Choosing N-representability conditions beyond P, Q and G: the valence electrons of the radical [Mg][SH] with its Mg–S bond stretched to 2.75 Å

The radical HMgS (SMILES [Mg][SH]), with its Mg–S bond stretched from 2.38 to 2.75 Å. It lies in the xy plane. Bond lengths in Å: S–H 1.33. We keep 9 electrons in 9 delocalized ROHF/6-31G orbitals of the doublet, named by their main parts, and freeze the other 20. Filled in the mean field: 1 = sp(S) + σ(S–H) + σ(Mg–S), 2 = sp(S) − σ(S–H) + σ(Mg–S), 3 = sp(S) − σ(Mg–S), 4 = pz(S). Half filled: 5 = s(Mg). Empty: 6 = p(Mg), 7 = pz(Mg), 8 = σ*(Mg–S), 9 = σ*(S–H).

H = Σ h_pq E_pq + ½ Σ (pq|rs)(E_pq E_rs − δ_qr E_ps), where E_pq = a_p†a_q + b_p†b_q, and a and b annihilate up and down electrons. Our bounds are for this finite model, defined by these rounded integrals, with h_pq = h_qp, (pq|rs) = (qp|rs) = (rs|pq) and all others zero. Repulsion integrals under 15 were replaced by their mean field. All energies are in millihartree.
h11 = −3874, h22 = −3290, h33 = −3052, h44 = −3159, h55 = −1639, h66 = −1561, h77 = −1600, h88 = −2061, h99 = −2784, h12 = −28, h13 = −11, h15 = 16, h18 = 271, h19 = −276, h25 = −2, h26 = −112, h28 = 114, h29 = 176, h35 = −345, h38 = −314, h47 = 272, h56 = −1, h58 = −397, h59 = −1, h89 = 40
(11|11) = 511, (11|22) = 442, (11|33) = 401, (11|44) = 434, (11|55) = 169, (11|66) = 171, (11|77) = 177, (11|88) = 267, (11|99) = 468, (22|22) = 450, (22|33) = 357, (22|44) = 381, (22|55) = 163, (22|66) = 169, (22|77) = 170, (22|88) = 248, (22|99) = 450, (33|33) = 391, (33|44) = 366, (33|55) = 185, (33|66) = 187, (33|77) = 192, (33|88) = 267, (33|99) = 346, (44|44) = 440, (44|55) = 163, (44|66) = 164, (44|77) = 176, (44|88) = 249, (44|99) = 369, (55|55) = 302, (55|66) = 249, (55|77) = 248, (55|88) = 229, (55|99) = 157, (66|66) = 256, (66|77) = 225, (66|88) = 221, (66|99) = 164, (77|77) = 253, (77|88) = 221, (77|99) = 164, (88|88) = 259, (88|99) = 237, (99|99) = 525
(12|12) = 106, (13|13) = 71, (14|14) = 82, (18|18) = 24, (19|19) = 69, (23|23) = 27, (24|24) = 28, (29|29) = 121, (34|34) = 22, (35|35) = 24, (38|38) = 43, (39|39) = 18, (49|49) = 18, (56|56) = 44, (57|57) = 44, (58|58) = 34, (68|68) = 18, (78|78) = 18
(11|12) = −31, (11|15) = −15, (11|18) = −50, (11|19) = 50, (11|26) = 26, (11|28) = −23, (11|35) = 64, (11|38) = 62, (11|47) = −49, (11|58) = 58, (11|89) = −20, (22|18) = −36, (22|26) = 25, (22|28) = −27, (22|35) = 52, (22|38) = 46, (22|47) = −38, (22|58) = 50, (33|12) = 27, (33|18) = −23, (33|19) = 42, (33|29) = −41, (33|35) = 52, (33|38) = 41, (33|47) = −32, (33|58) = 52, (44|12) = 29, (44|13) = 15, (44|18) = −40, (44|19) = 48, (44|26) = 18, (44|28) = −20, (44|29) = −47, (44|35) = 55, (44|38) = 50, (44|47) = −49, (44|58) = 51, (55|13) = −19, (55|35) = −28, (55|38) = −20, (55|58) = −29, (66|13) = −23, (66|35) = −24, (66|38) = −31, (77|13) = −21, (77|35) = −22, (77|38) = −28, (88|12) = 18, (88|13) = −30, (88|18) = −18, (88|19) = 18, (88|23) = −15, (88|29) = −19, (88|58) = 20, (99|12) = −78, (99|18) = −31, (99|26) = 29, (99|28) = −23, (99|29) = 69, (99|35) = 51, (99|38) = 47, (99|39) = 18, (99|47) = −38, (99|58) = 47, (99|89) = −22
(12|29) = −90, (13|15) = 20, (13|18) = 23, (13|23) = 26, (13|38) = 22, (13|39) = 22, (14|17) = −15, (14|24) = 27, (14|49) = 23, (19|29) = −41, (19|38) = 15, (35|38) = 26, (36|56) = −17, (37|57) = −17, (38|47) = −17

How cheaply can we bound the energy E of the lowest doublet to within 0.4? The variational 2-RDM (two-electron reduced density matrix) lower bound, or bootstrap, is a semidefinite program. Its unknowns are the one- and two-body moments (expectation values), and it minimizes ⟨H⟩ under conditions that the true state meets. The moments that it finds, the minimizer, need not be those of any state. They can be taken real, and averaged over spin rotations and the changes of orbitals' signs that leave H unchanged. For an open shell, averaging over rotations makes the program smaller but the bound weaker. We start with the sum rules ⟨N⟩ = 9, ⟨E_pq N⟩ = 9⟨E_pq⟩ and ⟨S²⟩ = ¾, and with ⟨O†O⟩ ≥ 0 for every O that removes two electrons (the P condition), adds two (Q) or moves one (G). At each step we try further conditions, going on to larger ones, up to a limit, if none gains much. We shortlist them by their results, and from that list keep the cheapest that meets the target, or else the cheapest that gains at least nine tenths as much as the best.

For orbital 1, say, α1 = a1†a1, β1 = b1†b1, α1′ = 1 − α1, n1 = E11, m1 = 2 − n1, q1 = n1 − 1, S1 is its spin, and z1, s1 and d1 project on zero, single and double occupation. A configuration lists the number of electrons in each orbital. The upper bound comes from a trial state, here the lowest doublet eigenvector, at −16436.796. Its main configurations, with their weights rounded down, are 222210000 95.8%, 202210002 1.0%, 220210020 0.48%, 221110110 0.41%, 221220000 0.37%, 220220010 0.36%. Numbers are computed in floating point unless they are called proved. Proved bounds are rounded outwards. Unproved energies and gains can be off by 1 in their last digit, as we round them so that they add up. Working uses the printed numbers, an expectation value given without working uses the unrounded moments, and a 0 may be a small number rounded.

Step 1. P, Q and G give −16445.886, which leaves a gap of 9.090. We show a few of the moments, rounded, in units of 10⁻⁴. We mostly pick ones that differ a lot from the trial state's, or that a test below depends on.
moment | meaning | trial state | minimizer
d7 | pz(Mg) doubly occupied | 33 | 166
m4 | holes in pz(S) | 67 | 735
q5 | excess electrons in s(Mg) | 12 | 443
s5 | s(Mg) singly occupied | 9851 | 9316
S4·S7 | spin correlation of pz(S) and pz(Mg) | −45 | −146
E53 | an electron from orbital 3 to s(Mg) | −590 | −807
E85 | an electron from s(Mg) to σ*(Mg–S) | −20 | 327
Against the trial state, the minimizer changes the terms of H that move no electrons by +34.56. Among the others, it saves most on moving an electron from s(Mg) to σ*(Mg–S) (−6.66), then an electron from orbital 3 to s(Mg) (−6.24), then an electron from orbital 3 to σ*(Mg–S) (−3.68).

Erdahl's T1 condition is ⟨O†O + OO†⟩ ≥ 0 for any sum O of products of three annihilators. The three-body terms cancel. T2 is like T1, but for products of a creator followed by two annihilators. The negative eigenvalues of the whole T1 matrix, over spin orbitals, add up to −4023 in those units, with most weight on products of the orbitals 239 (7%), 358 (6%), 347 (6%) and 558 (6%). Those of T2 add up to −15943, led by 8†38 (2%), 7†38 (2%), 7†47 (2%) and 8†29 (2%).

To find the numbered tests, we scan thousands of simple inequalities at the minimizer, and pick a few that it breaks, favouring short ones with a large estimated gain. For contrast, we sometimes add one that it meets.

(1) An odd number of electrons in pz(S) leaves a net spin. With Y = m4 − 1 and T = S4 + 2 S7, Y + 2Tz is odd, so its square is at least 1, and averaging over rotations gives 3Y² + 4T² ≥ 3.
⟨Y²⟩ = ⟨1 − m4 + 2 z4⟩ = 10000 − 735 + 2(32) = 9329
⟨T²⟩ = ⟨¾ s4 + 3 s7 + 4 S4·S7⟩ = ¾(670) + 3(75) + 4(−146) = 143.5
⟨3Y² + 4T² − 3⟩ = 3(9329) + 4(143.5) − 30000 = −1439, which is impossible. The trial state gives 25.6.

(2) The spin of pz(Mg) can't pair fully with orbital 3 and pz(S) at once. They have spin j ≤ 1, and its product with a spin ½ is at least −(j + 1)/2. So S7·(S3 + S4) ≥ −s7.
⟨s7 + S3·S7 + S4·S7⟩ = 75 + (−26) + (−146) = −97, which is impossible. The trial state gives 15.

Braces limit O to some orbitals. Three sets in braces give the orbitals for each of O's three factors. Doublet or quartet limits O to that spin. We can ask that a few orbitals have a positive reduced density matrix, with only the electron numbers and spins that the other orbitals can complete. Its higher moments are new unknowns, shared with any other condition on those orbitals. Occupation probabilities are only the diagonal of a density matrix: each pattern of up and down electrons on the orbitals gets a nonnegative probability.
A condition's cost is its number of Lagrange multipliers: one for an equation or inequality, and r(r + 1)/2 for each spin block with r rows, which makes 10044 for P, Q and G. Its least eigenvalue is that of its matrix at the current minimizer, in the moments' units, with a row for each distinct product of operators. Its gain is the rise in the bound when we add it and solve again. A density matrix has a row for each allowed state. Higher moments are chosen to make the least eigenvalue as large as possible, even where kept conditions share them.
To search for good orbitals for a type of condition, we estimate the gains of many choices, solve with up to three of the most promising, and list the best. Other candidates may just take the orbitals of a numbered test. In all we solve with 12 conditions, and list 8.
condition | cost | least eigenvalue | gain
density matrix of {4,7} | 15 | −16 | 0.418
density matrix of {3,5,8} | 105 | −14 | 2.554
density matrix of {3,4,7} | 105 | −4.3 | 0.450
occupation probabilities of {3,5,6,8} | 136 | −0.59 | 0.368
density matrices of {3,5,8} and {4,6,7} | 210 | −14 | 3.034
T1 on {3,5,7,8} | 220 | −139 | 1.134
quartet T2 on {5,7,8}†{3,5,7,8}{4,5,7,8} | 465 | −70 | 1.327
T2 on {3,5,8}†{3,5}{1,5,8} | 681 | −136 | 1.108
We keep the density matrices of {3,5,8} and {4,6,7}, and the gap falls to 6.056.

Step 2.
moment | meaning | trial state | minimizer
s5 | s(Mg) singly occupied | 9851 | 9418
m3n9 | holes in orbital 3 times electrons in σ*(S–H) | 22 | 351
S5·S9 | spin correlation of s(Mg) and σ*(S–H) | 0 | 27
E53 | an electron from orbital 3 to s(Mg) | −590 | −870
E53m2 | an electron from orbital 3 to s(Mg), times holes in orbital 2 | −13 | 152

The negative eigenvalues of T1 add up to −2118, led by 259 (9%), 239 (8%), 249 (6%) and 348 (4%). Those of T2 add up to −9769, led by 9†26 (4%), 8†29 (2%), 9†29 (2%) and 7†38 (2%).

(3) X = m2 + n8 − n9 takes integer values, so X² ≥ X.
⟨X⟩ = ⟨m2 + n8 − n9⟩ = 301 + 367 − 339 = 329
⟨X²⟩ = ⟨m2 + n8 + n9 + 2 z2 + 2 d8 + 2 d9 + 2 m2n8 − 2 m2n9 − 2 n8n9⟩ = 301 + 367 + 339 + 2(125) + 2(79) + 2(166) + 2(94) − 2(534) − 2(242) = 383
⟨½X(X − 1)⟩ = ½(383) − ½(329) = 27, so it holds. The trial state gives 116.

(4) An odd number of electrons in orbitals 1, 2, 3 and 9 leaves a net spin. With Y = m1 + m2 + m3 − n9 − 1 and T = S1 + S2 − S3 + S9, Y + 2Tz is odd, so 3Y² + 4T² ≥ 3.
⟨Y²⟩ = ⟨1 − m1 − m2 − m3 + 3 n9 + 2 z1 + 2 z2 + 2 z3 + 2 d9 + 2 m1m2 + 2 m1m3 − 2 m1n9 + 2 m2m3 − 2 m2n9 − 2 m3n9⟩ = 10000 − 90 − 301 − 693 + 3(339) + 2(30) + 2(125) + 2(176) + 2(166) + 2(72) + 2(64) − 2(169) + 2(182) − 2(534) − 2(351) = 9455
⟨T²⟩ = ⟨¾ s1 + ¾ s2 + ¾ s3 + ¾ s9 + 2 S1·S2 − 2 S1·S3 + 2 S1·S9 − 2 S2·S3 + 2 S2·S9 − 2 S3·S9⟩ = ¾(31) + ¾(51) + ¾(341) + ¾(7) + 2(−11) − 2(−2) + 2(−3) − 2(5) + 2(−4) − 2(8) = 264.5
⟨3Y² + 4T² − 3⟩ = 3(9455) + 4(264.5) − 30000 = −577, which is impossible. The trial state gives 58.

(5) This tests the amplitude for moving an electron from orbital 1 to orbital 2 with the T1 operators u = a1b5a9, v = a2b3a9 and w = a2b5a9, writing (u,v) for ⟨u†v + vu†⟩.
(u,u) = ⟨α1β5α9 + α1′β5′α9′⟩ = ⟨¼ m1 + ¼ n9 − ¼ m1q5 − ¼ m1n9 + ¼ q5n9 − ⅓ S1·S5 + ⅓ S1·S9 − ⅓ S5·S9⟩ = ¼(90) + ¼(339) − ¼(−18) − ¼(169) + ¼(−164) − ⅓(8) + ⅓(−3) − ⅓(27) ≈ 15.8
(v,v) = ⟨α2β3α9 + α2′β3′α9′⟩ = ⟨½ n9 + ¼ m2m3 − ¼ m2n9 − ¼ m3n9 − ⅓ S2·S3 + ⅓ S2·S9 − ⅓ S3·S9⟩ = ½(339) + ¼(182) − ¼(534) − ¼(351) − ⅓(5) + ⅓(−4) − ⅓(8) ≈ −11.9, which is already impossible
(w,w) = ⟨α2β5α9 + α2′β5′α9′⟩ = ⟨¼ m2 + ¼ n9 − ¼ m2q5 − ¼ m2n9 + ¼ q5n9 − ⅓ S2·S5 + ⅓ S2·S9 − ⅓ S5·S9⟩ = ¼(301) + ¼(339) − ¼(−56) − ¼(534) + ¼(−164) − ⅓(19) + ⅓(−4) − ⅓(27) ≈ −17.2, which is already impossible
(u,v) = ⟨a1†b5†b3a2⟩ = ⟨⅓ E12E53 + ⅙ E52E13⟩ = ⅓(28) + ⅙(−4) ≈ 8.7
(u,w) = ⟨−a2†a1 + a2†a1β5 + a2†a1α9⟩ = ⟨−⅙ E21 + ⅓ E21q5 + ⅙ E21n9 + ⅙ E51E25 − ⅙ E91E29⟩ = −⅙(87) + ⅓(−10) + ⅙(178) + ⅙(−14) − ⅙(−88) ≈ 24.2
(v,w) = ⟨−b5†b3α2′ + b5†b3α9⟩ = ⟨−⅓ E53m2 + ⅓ E53n9 + ⅙ E52E23 + ⅙ E93E59⟩ = −⅓(152) + ⅓(88) + ⅙(75) + ⅙(−60) ≈ −18.8
For O = u − v − w, (O,O) = 15.8 + (−11.9) + (−17.2) − 2(8.7) − 2(24.2) + 2(−18.8) ≈ −117, which is impossible. The trial state gives 56.

(6) The spin of s(Mg) can couple to σ*(S–H) only while that holds one electron, and S5·S9 is −¾ in a singlet and ¼ in a triplet. So S5·S9 ≤ ¼ s9.
⟨¼ s9 − S5·S9⟩ = ¼(7) − 27 = −25.25, which is impossible. The trial state gives 1.8.

T2′ extends T2 by letting each of its two squares add its own single annihilators, on any of the same orbitals, to O.
We solve with 24 conditions, and list 12. From a long list like this one we also drop some at random, but never the best of all.
condition | cost | least eigenvalue | gain
(4) alone | 1 | – | 0.120
T1 on {9}{1,2}{3,5} | 46 | −64 | 0.492
(6) for every choice of orbitals | 72 | – | 0.057
density matrix of {1,2,9} | 105 | −1.1 | 0.275
T1 on {1,2,3,9} | 220 | −29 | 0.239
quartet T2 on {1,2,8,9}†{1,4,8,9}{2,4,8,9} | 820 | −33 | 0.560
T2 on {2,3,8,9}†{1,9}{1,2,3} | 1200 | −29 | 0.561
T1 on {4,9}{2,3,5,9}{1,2,5,8,9} | 1872 | −69 | 0.737
density matrices of {1,2,3,9} and {1,2,8,9} | 1890 | −1.3 | 1.761
quartet T2 on {1,2,5,8,9}†{1,2,3,8}{2,3,5,8,9} | 2485 | −38 | 0.822
T1 on {1,2,3,4,5,9} | 2695 | −68 | 1.174
T2′ on {1,2,8,9} | 2928 | −49 | 0.960
We keep the density matrices of {1,2,3,9} and {1,2,8,9}, and the gap falls to 4.295.

Step 3.
moment | meaning | trial state | minimizer
d7 | pz(Mg) doubly occupied | 33 | 115
m4 | holes in pz(S) | 67 | 395
s5 | s(Mg) singly occupied | 9851 | 9522
q5n9 | excess electrons in s(Mg) times electrons in σ*(S–H) | 0 | −257
E53 | an electron from orbital 3 to s(Mg) | −590 | −867

The negative eigenvalues of T1 add up to −1764, led by 259 (11%), 236 (6%), 249 (6%) and 226 (5%). Those of T2 add up to −7971, led by 9†26 (5%), 9†36 (2%), 7†38 (2%) and 6†59 (2%).

(7) This tests the amplitude for moving two electrons from orbital 2 and s(Mg) to orbital 3 and p(Mg) with the T1 operators u = a2b5a9, v = a2b3a9 and w = b3a6a9.
(u,u) = ⟨α2β5α9 + α2′β5′α9′⟩ = ⟨¼ m2 + ¼ n9 − ¼ m2q5 − ¼ m2n9 + ¼ q5n9 − ⅓ S2·S5 + ⅓ S2·S9 − ⅓ S5·S9⟩ = −20, which is already impossible
(v,v) = ⟨α2β3α9 + α2′β3′α9′⟩ = ⟨½ n9 + ¼ m2m3 − ¼ m2n9 − ¼ m3n9 − ⅓ S2·S3 + ⅓ S2·S9 − ⅓ S3·S9⟩ = 25
(w,w) = ⟨β3α6α9 + β3′α6′α9′⟩ = ⟨½ m3 − ¼ m3n6 − ¼ m3n9 + ¼ n6n9 − ⅓ S3·S6 − ⅓ S3·S9 + ⅓ S6·S9⟩ = 326
(u,v) = ⟨−b5†b3α2′ + b5†b3α9⟩ = ⟨−⅓ E53m2 + ⅓ E53n9 + ⅙ E52E23 + ⅙ E93E59⟩ = −17
(u,w) = ⟨−a6†b3†b5a2⟩ = ⟨−⅙ E32E65 − ⅓ E62E35⟩ = −57
(v,w) = ⟨a6†a2β3′ − a6†a2α9⟩ = ⟨⅓ E62m3 − ⅙ E62n9 − ⅙ E63E32 + ⅙ E92E69⟩ = 14
For O = 7u + 2v + w, (O,O) = 49(−20) + 4(25) + 326 + 28(−17) + 14(−57) + 4(14) = −1772, which is impossible. The trial state gives 886.

(8) W = 5 S4·S7 − 3 S7·S8 vanishes unless pz(Mg) has an unpaired electron. If only orbital 4 has one too, W ≥ −15/4, and if only 8 has, W ≥ −¾. If both have, W is ½ in the quartet and −4 or 3 in the doublets. So W ≥ −4 s7.
⟨4 s7 + 5 S4·S7 − 3 S7·S8⟩ = 4(156) + 5(−115) − 3(35) = −56, which is impossible. The trial state gives 16.4. Mixing in 56/72.4 ≈ 77% of the trial state would repair it, so alone it can close at most that much of the gap.

We solve with 16 conditions, and list 12.
condition | cost | least eigenvalue | gain
(8) alone | 1 | – | 0.030
(7) with any coefficients | 6 | −33 | 0.075
T1 on {9}{2,6}{3,5} | 46 | −46 | 0.140
density matrices of {2,6,9}, {4,5,7}, {4,7,8} and {5,6,8} | 420 | −6.2 | 0.445
(8) for every choice of orbitals | 504 | – | 0.052
density matrix of {4,5,7,8} | 945 | −1.7 | 0.398
T2 on {4,5,7}†{3,4,7}{5,7,8} | 1626 | −47 | 0.248
T1 on {1,2,3,4,5,9} | 2695 | −50 | 0.520
T1 on {1,2,3,4,5,6,9} | 6958 | −60 | 0.749
T2′ on {2,3,4,5,7,8}†{3,4,7,8}{3,5,7,8} | 13155 | −97 | 0.701
quartet T2 on {1,2,3,4,5,6,7,8,9}†{2,4,5,6,7,8,9}{3,4,5,6,7,8,9} | 31878 | −55 | 0.457
all of T1 | 32490 | −76 | 1.357
We keep all of T1, and the gap falls to 2.938.

Step 4.
moment | meaning | trial state | minimizer
m4 | holes in pz(S) | 67 | 278
s5 | s(Mg) singly occupied | 9851 | 9695
S4·S5 | spin correlation of pz(S) and s(Mg) | −7 | 8
S7·S8 | spin correlation of pz(Mg) and σ*(Mg–S) | 2 | 23
E53 | an electron from orbital 3 to s(Mg) | −590 | −741
Against the trial state, the minimizer changes the terms of H that move no electrons by +12.45. Among the others, it saves most on moving an electron from orbital 3 to s(Mg) (−2.83), then an electron from s(Mg) to σ*(Mg–S) (−1.76), then two electrons from orbital 3 and pz(S) to pz(Mg) and σ*(Mg–S) (−1.44).

The whole T1 matrix has hardly any negative part. The negative eigenvalues of T2 add up to −1741, led by 7†38 (4%), 8†38 (3%), 7†47 (2%) and 7†78 (2%).

(9) Let T = S4 + S7, the spin of pz(S) and pz(Mg), and R = S − T. They must couple to spin ½, so T·S = ½(S² + T² − R²) is 0 if T² = 0, and otherwise has these ranges: T² = ¾, −¼ to ¾; T² = 2, −½ to 1. So T² − T·S ≥ 0.
⟨T·R⟩ = ⟨S1·S4 + S2·S4 + S3·S4 + S4·S5 + S4·S6 + S4·S8 + S4·S9 + S1·S7 + S2·S7 + S3·S7 + S5·S7 + S6·S7 + S7·S8 + S7·S9⟩ = 0 + 3 + 14 + 8 + 1 + (−14) + 2 + (−1) + 2 + (−10) + 18 + 0 + 23 + 7 = 53
With T·S = T² + T·R, ⟨T² − T·S⟩ = ⟨−T·R⟩ = −53, which is impossible. The trial state gives 1.8.

The stability condition is ⟨[O†, [H, O]]⟩ ≥ 0 for every combination O of the E_pq, which keeps N and S and so can't lower the energy.
We solve with 10 conditions, and list 8.
condition | cost | least eigenvalue | gain
(9) alone | 1 | – | 0.161
(9) for every choice of orbitals | 36 | – | 0.161
occupation probabilities of {4,5,7,8} | 136 | 0.01 | 0.000
density matrices of {2,6,8}, {3,6,8}, {4,7,8} and {5,6,8} | 420 | −1.0 | 0.074
stability condition | 3321 | – | 0.000
T1 on {1,2,3,4,5,6,7} | 6958 | 5.0 | 0.000
quartet T2 on {1,3,6,7,8}†{1,2,3,4,6,7,8}{2,3,4,5,6,7,8} | 9870 | −7.5 | 0.066
quartet T2 | 52650 | −12 | 0.289
We keep quartet T2, and the gap falls to 2.649.

In one more step we solve with 3 conditions, but the one that we would keep narrows the gap by only 5%. We stop without it.

These four additions cost 87240, and fall short of the target. Leaving out each addition in turn would lose 0.429, 0.291, 0.745 and 0.289. For comparison, P, Q and G would leave 4.451 with all of T1 at a cost of 32490, or 0.393 with all of T2′ at a cost of 332028.

For the member of the multiplet with Sz = S, which S₊ annihilates, instead of the average over rotations, P, Q and G alone would cost 29151 and leave an energy gap of 3.828.

For the conditions that we kept, the Lagrange multipliers write H as a constant plus terms with nonnegative expectation values (a sum-of-squares certificate, too long to print). Rounding them and the trial state, checking in exact arithmetic and rounding the result outwards proves −16439.446 ≤ E ≤ −16436.796.
Evaluating the certificate in the trial state shows where the remaining gap is, rounded so as to add up: 0.254 in P, 0.229 in Q, 1.020 in G, 0.145 in the density matrices of {3,5,8} and {4,6,7}, 0.119 in the density matrices of {1,2,3,9} and {1,2,8,9}, 0.633 in all of T1 and 0.249 in quartet T2.